Is there a complete gap above band 2 of a base-centred orthorhombic lattice with space group Cmme?

An atom in the infinite continuum has H = −∇² + V with

V = 2.5 cos z + 6 cos x sin y sin z.

The coordinates are the phases bᵢ·r of the conventional cell's reciprocal basis, so ∇² = ∂x² + 1.5∂y² + 2∂z², with energies in units of ħ²b₁²/2m. Reciprocal vectors G = (h, j, l) have integer entries with h + j even, and |G|² = h² + 1.5j² + 2l². Bound Δ = min E₃(k) − max E₂(k), over the whole Brillouin zone of the primitive cell.

Bounds are rounded outwards (lower ones down, upper ones up), and squared distances are rounded up. Percentages and bounds on Δ come from the printed numbers, unless marked “before rounding” or “by slope”.

Term by term V ≥ −(2.5×1 + 6×1) = −8.5, and subdividing the cell proves V ≥ v = −6.51.

Symmetry and time reversal leave 1/8 of the zone, a polyhedron with corners Γ = (0, 0, 0), (0, 0, 1/2), (1, 0, 0), (1, 1/6, 0), (0, 5/6, 0), (1, 0, 1/2), (1, 1/6, 1/2) and (0, 5/6, 1/2), where |k|² ≤ 37/24. Plane waves up to a cutoff give upper bounds. On the rest H(k) ≥ d(G) = (|G| − |k|max)² − 6.51. If every d exceeds 1.1, subtracting Σ V|G⟩⟨G|V/(d − 1.1) over them (Schur) gives a lower matrix, whose levels below 1.1 are lower bounds at every k. Where a coarse search puts the edges, the two matrices give:

G² up to | waves | least d | E₂ at Γ | E₃ at (1, 0, 0)
8 | 29 | (√10 − 1.242)² − 6.51 ≈ −2.8 | ≤ −0.676, no lower bound | ≤ −0.144, no lower bound
14.5 | 73 | (√16 − 1.242)² − 6.51 ≈ 1.097 | ≤ −0.844, no lower bound | ≤ −0.300, no lower bound
24.5 | 159 | (√26 − 1.242)² − 6.51 ≈ 8.4 | [−0.8638, −0.8617] | [−0.3301, −0.3277]
36 | 267 | (√38 − 1.242)² − 6.51 ≈ 17.7 | [−0.862434, −0.862346] | [−0.328795, −0.328702]

With 267 waves, the symmetry points and corners (not all listed) show that Δ ≤ −0.328 + 0.863 = 0.535:

k | levels for V = 0 | lower bands, roughly | E₂ | E₃
Γ | 0, 2 (×2) | −1.81 | [−0.863, −0.862] | [0.925, 0.926]
(0, 0, 1/2) | 1/2 (×2), 3 (×8) | −1.77 | [−0.930, −0.928] | [0.962, 0.963]
(1/2, 1/2, 0) | 5/8 (×2), 21/8 (×6) | −1.36 | [−1.360, −1.359] | [0.553, 0.554]
(1, 0, 0) | 1 (×2), 3/2 (×2) | −1.29 | [−1.044, −1.043] | [−0.329, −0.328]
(1/2, 1/2, 1/2) | 9/8 (×4) | −1.34 | [−1.342, −1.341] | [0.503, 0.504]

In between, use that H(k) − |k|² is affine in k. Cut the domain into six cells and freeze the two lowest states of each centre. Their top Ritz value is at least E₂ and convex in k, so the corners prove E₂ ≤ −0.134:

corners | top Ritz value there
Γ, (0, 0, 1/2), (1, 0, 1/2), (1, 1/6, 1/2) | −0.271, −0.596, −0.775, −0.776
Γ, (0, 0, 1/2), (1, 1/6, 1/2), (0, 5/6, 1/2) | −0.281, −0.611, −0.576, −0.650
Γ, (1, 0, 0), (1, 0, 1/2), (1, 1/6, 1/2) | −0.195, −0.827, −0.834, −0.843
Γ, (1, 0, 0), (1, 1/6, 0), (1, 1/6, 1/2) | −0.251, −0.933, −1.014, −0.695
Γ, (1, 1/6, 0), (0, 5/6, 0), (0, 5/6, 1/2) | −0.239, −0.635, −0.933, −0.603
Γ, (1, 1/6, 0), (1, 1/6, 1/2), (0, 5/6, 1/2) | −0.134, −0.780, −0.760, −0.579

For E₃, cut the domain afresh, and in each cell add to the lower matrix a large multiple of the projector on the centre's two lowest states. That has rank two, so the least eigenvalue μ is still at most E₃. For any point c, μ − |k − c|² is concave in k, so its least value at the corners bounds the whole cell. With rounded entries this gives E₃ ≥ −1.039:

corners | μ there | c | squared distance to c | least difference
Γ, (0, 0, 1/2), (1, 0, 1/2), (1, 1/6, 1/2) | 0.609, 0.694, −0.555, −0.522 | (0.89, 0.02, 0.44) | 1.180, 0.800, 0.020, 0.052 | −0.575
Γ, (0, 0, 1/2), (1, 1/6, 1/2), (0, 5/6, 1/2) | 0.677, 0.770, −0.590, −0.316 | (0.58, 0.45, 0.5) | 1.141, 0.641, 0.297, 0.557 | −0.887
Γ, (1, 0, 0), (1, 0, 1/2), (1, 1/6, 1/2) | 0.448, −0.461, −0.420, −0.385 | (0.95, 0.01, 0.23) | 1.009, 0.109, 0.149, 0.186 | −0.571
Γ, (1, 0, 0), (1, 1/6, 0), (1, 1/6, 1/2) | 0.448, −0.463, −0.426, −0.386 | (0.96, 0.07, 0.21) | 1.018, 0.098, 0.104, 0.184 | −0.570
Γ, (1, 1/6, 0), (0, 5/6, 0), (0, 5/6, 1/2) | 0.488, −0.610, −0.390, −0.349 | (0.56, 0.46, 0.22) | 0.728, 0.420, 0.620, 0.680 | −1.030
Γ, (1, 1/6, 0), (1, 1/6, 1/2), (0, 5/6, 1/2) | 0.404, −0.546, −0.509, −0.445 | (0.52, 0.48, 0.24) | 0.732, 0.493, 0.513, 0.593 | −1.039

Conversely, E₂ ≥ −0.862434 at Γ and E₃ ≤ −0.328702 at (1, 0, 0), so Δ ≤ 0.533732. The slack is the distance to that, as a share of its size. Now bisect the worst cell repeatedly, each half keeping its parent's bound if that is better. Here the corner values and distances aren't rounded. For comparison, the last column uses only that √(E + 6.51) has slope at most 1 in k, with at least as many cells.

cells | max E₂ ≤ | min E₃ ≥ | Δ ≥ | slack | time | Δ ≥, by slope
6 + 6 | −0.134 | −1.038 | −0.904 | 269% | 0.4 s | −7.456
8 + 8 | −0.134 | −0.936 | −0.802 | 250% | 0.6 s | −6.937
40 + 40 | −0.534 | −0.482 | 0.052 | 90% | 4.0 s | −3.608
200 + 200 | −0.847 | −0.349 | 0.498 | 6.7% | 21 s | −1.646
800 + 800 | −0.86233 | −0.32883 | 0.53350 | 0.043% | 80 s | −0.632

So 0.53350 ≤ Δ ≤ 0.533732, and the gap is complete. Before rounding, the cutoff's uncertainty in the two levels behind the upper bound makes up 85% of this interval. Discarding the cells whose bounds rule them out puts the minimum within 0.19 of (1, 0, 0), up to symmetry.

The same proof at other depths gives:

V scaled by | max E₂ | min E₃ | Δ
0.25 | [1.600, 1.604] | [0.903, 0.918] | [−0.701, −0.682]
0.5 | [0.887, 0.890] | [0.567, 0.595] | [−0.323, −0.292]
0.75 | [0.052, 0.057] | [0.141, 0.165] | [0.084, 0.113]
1 | [−0.862434, −0.86233] | [−0.32883, −0.328702] | [0.53350, 0.533732]

The gap opens between 0.5 and 0.75 times this depth.